A perturbation series with a proved remainder for a linear rotor in an axial field

(a) A linear rotor has H = L² + V with V = gP and P = −2 cos θ + cos²θ, in units of its rotational constant. E₀ is its lowest energy with L_z = 1. Enclose E₀ for every g ≥ 0.
(b) As in (a), with P = −cos θ + cos²θ.
(c) As in (a), with P = −cos θ + 3 cos²θ.

Bounds are rounded outwards (lower ones down, upper ones up). Percentage gaps come from the rounded numbers as printed.

(a) Writing ψ = f(θ) sin θ e^(iϕ) turns H into −∇² + V on f, where ∇²f = f″ + 3f′ cot θ, with weight sin³θ, and V gains the constant 2. Put c = cos θ ∈ [−1, 1].

For W = w(c) sin θ, E₀ lies between the extremes of the local energy of exp(−∫W), U = V + div W − W², where div W = 4cw − (1 − c²)dw/dc. Expand W = gW₁ + g²W₂, and make U constant order by order. At order k, div Wₖ must be a source's mean minus that source, where ⟨cⁿ⁺²⟩/⟨cⁿ⟩ = (n + 1)/(n + 5) and odd moments vanish.

Order 1. The source is P = c² − 2c, with mean 1/5. So div W₁ = −c² + 2c + 1/5 and W₁ = (1/2 − c/5) sin θ.

Order 2. The source is −W₁² = c⁴/25 − c³/5 + 21c²/100 + c/5 − 1/4, with mean 3/875 + 21/500 − 1/4 = −179/875. So div W₂ = −c⁴/25 + c³/5 − 21c²/100 − c/5 + 159/3500 and W₂ = (−c³/175 + c²/30 − 159c/3500 − 1/30) sin θ.

What remains is U = 2 + g/5 − 179g²/875 + g³A − g⁴W₂², with A = −2W₁W₂ = 2c⁶/875 − 2c⁵/105 + 646c⁴/13125 − 137c³/10500 − 2227c²/26250 + 337c/10500 + 1/30. Now
  100A + 11/8 = (c + 4/5)²[(1 − c)[(1 − c)[(8/35)(c − 119/30)² + 7534/7875] + 31309/13125] + 12577/35000] + (1/8)(c + 1/5)² + (2041/62500 − 843c/437500) ≥ 0
  15/4 − 100A = (c − 1/4)²[(c + 1)[(1 − c)[(8/35)(c − 47/12)² + 1157/1575] + 171/175] + 1243/1120] + 2c² + (59c/11200 + 271/12800) ≥ 0
and as |cⁿ sin θ| ≤ √(nⁿ/(n + 1)ⁿ⁺¹), |W₂| ≤ (1/10500)(45√3/4 + 700√3/9 + 477/2 + 350) ≤ √(1/199). So
  2 + g/5 − 179g²/875 − 11g³/800 − g⁴/199 ≤ E₀ ≤ 2 + g/5 − 179g²/875 + 3g³/80

At three couplings, the last bounds on E₀ and their gap as a share of the second-order term are
g | lower | upper | numerical (uncertified) | size of that term | gap
1/4 | 2.03697 | 2.03781 | 2.03755 | 0.0128 | 6.6%
1 | 1.976 | 2.033 | 2.018 | 0.205 | 28%
4 | −2.7 | 2.0 | 0.8 | 3.27 | 144%

(b) Order 1. The source is P = c² − c, with mean 1/5. So div W₁ = −c² + c + 1/5 and W₁ = (1/4 − c/5) sin θ.

Order 2. The source is −W₁² = c⁴/25 − c³/10 + 9c²/400 + c/10 − 1/16, with mean 3/875 + 9/2000 − 1/16 = −191/3500. So div W₂ = −c⁴/25 + c³/10 − 9c²/400 − c/10 + 111/14000 and W₂ = (−c³/175 + c²/60 − 111c/14000 − 1/60) sin θ.

What remains is U = 2 + g/5 − 191g²/3500 + g³A − g⁴W₂², with A = −2W₁W₂ = 2c⁶/875 − c⁵/105 + 121c⁴/13125 + 1027c³/84000 − 2083c²/105000 − 227c/84000 + 1/120. Now
  100A + 1/5 = (c + 7/8)²[(1 − c)[(1 − c)[(8/35)(c − 47/24)² + 1373/6300] + 149/1400] + 163/10752] + (15933c/358400 + 83761/819200) ≥ 0
  13/15 − 100A = (51529/94080)(c + 56/227)² + c²(1 − c)[(c + 1)[(8/35)(c − 25/12)² + 499/3150] + 227/840] + 1447c²/94080 ≥ 0
and as |cⁿ sin θ| ≤ √(nⁿ/(n + 1)ⁿ⁺¹), |W₂| ≤ (1/42000)(45√3 + 1400√3/9 + 333/2 + 700) ≤ √(1/1197). So
  2 + g/5 − 191g²/3500 − g³/500 − g⁴/1197 ≤ E₀ ≤ 2 + g/5 − 191g²/3500 + 13g³/1500

At three couplings, the last bounds on E₀ and their gap as a share of the second-order term are
g | lower | upper | numerical (uncertified) | size of that term | gap
1/4 | 2.046554 | 2.046725 | 2.046671 | 0.00341 | 5.0%
1 | 2.1425 | 2.1541 | 2.1506 | 0.0546 | 21%
4 | 1.58 | 2.49 | 2.21 | 0.873 | 104%

(c) Order 1. The source is P = 3c² − c, with mean 3/5. So div W₁ = −3c² + c + 3/5 and W₁ = (1/4 − 3c/5) sin θ.

Order 2. The source is −W₁² = 9c⁴/25 − 3c³/10 − 119c²/400 + 3c/10 − 1/16, with mean 27/875 − 119/2000 − 1/16 = −319/3500. So div W₂ = −9c⁴/25 + 3c³/10 + 119c²/400 − 3c/10 − 401/14000 and W₂ = (−9c³/175 + c²/20 + 401c/14000 − 1/20) sin θ.

What remains is U = 2 + 3g/5 − 319g²/3500 + g³A − g⁴W₂², with A = −2W₁W₂ = 54c⁶/875 − 3c⁵/35 − 311c⁴/4375 + 4481c³/28000 − 547c²/35000 − 2081c/28000 + 1/40. Now
  100A + 17/40 = (c − 7/10)²[(c + 19/20)²[(216/35)(c − 17/18)² + 5447/5250] + (9c/1000 + 1193/100000)] + (1/8)(c − 3/8)² + (3753c/875000 + 67311/8000000) ≥ 0
  13/3 − 100A = (c + 1/3)²[(1 − c)[(c + 1)[(216/35)(c − 37/36)² + 331/1050] + 17999/4200] + 10469/12600] + (c + 2/3)² + (47c/2700 + 3461/56700) ≥ 0
and as |cⁿ sin θ| ≤ √(nⁿ/(n + 1)ⁿ⁺¹), |W₂| ≤ (1/14000)(135√3 + 1400√3/9 + 401/2 + 700) ≤ √(1/99). So
  2 + 3g/5 − 319g²/3500 − 17g³/4000 − g⁴/99 ≤ E₀ ≤ 2 + 3g/5 − 319g²/3500 + 13g³/300

At three couplings, the last bounds on E₀ and their gap as a share of the second-order term are
g | lower | upper | numerical (uncertified) | size of that term | gap
1/8 | 2.073565 | 2.073661 | 2.073612 | 0.00142 | 6.8%
1/2 | 2.2760 | 2.2827 | 2.2794 | 0.0228 | 29%
2 | 2.63 | 3.19 | 2.94 | 0.365 | 153%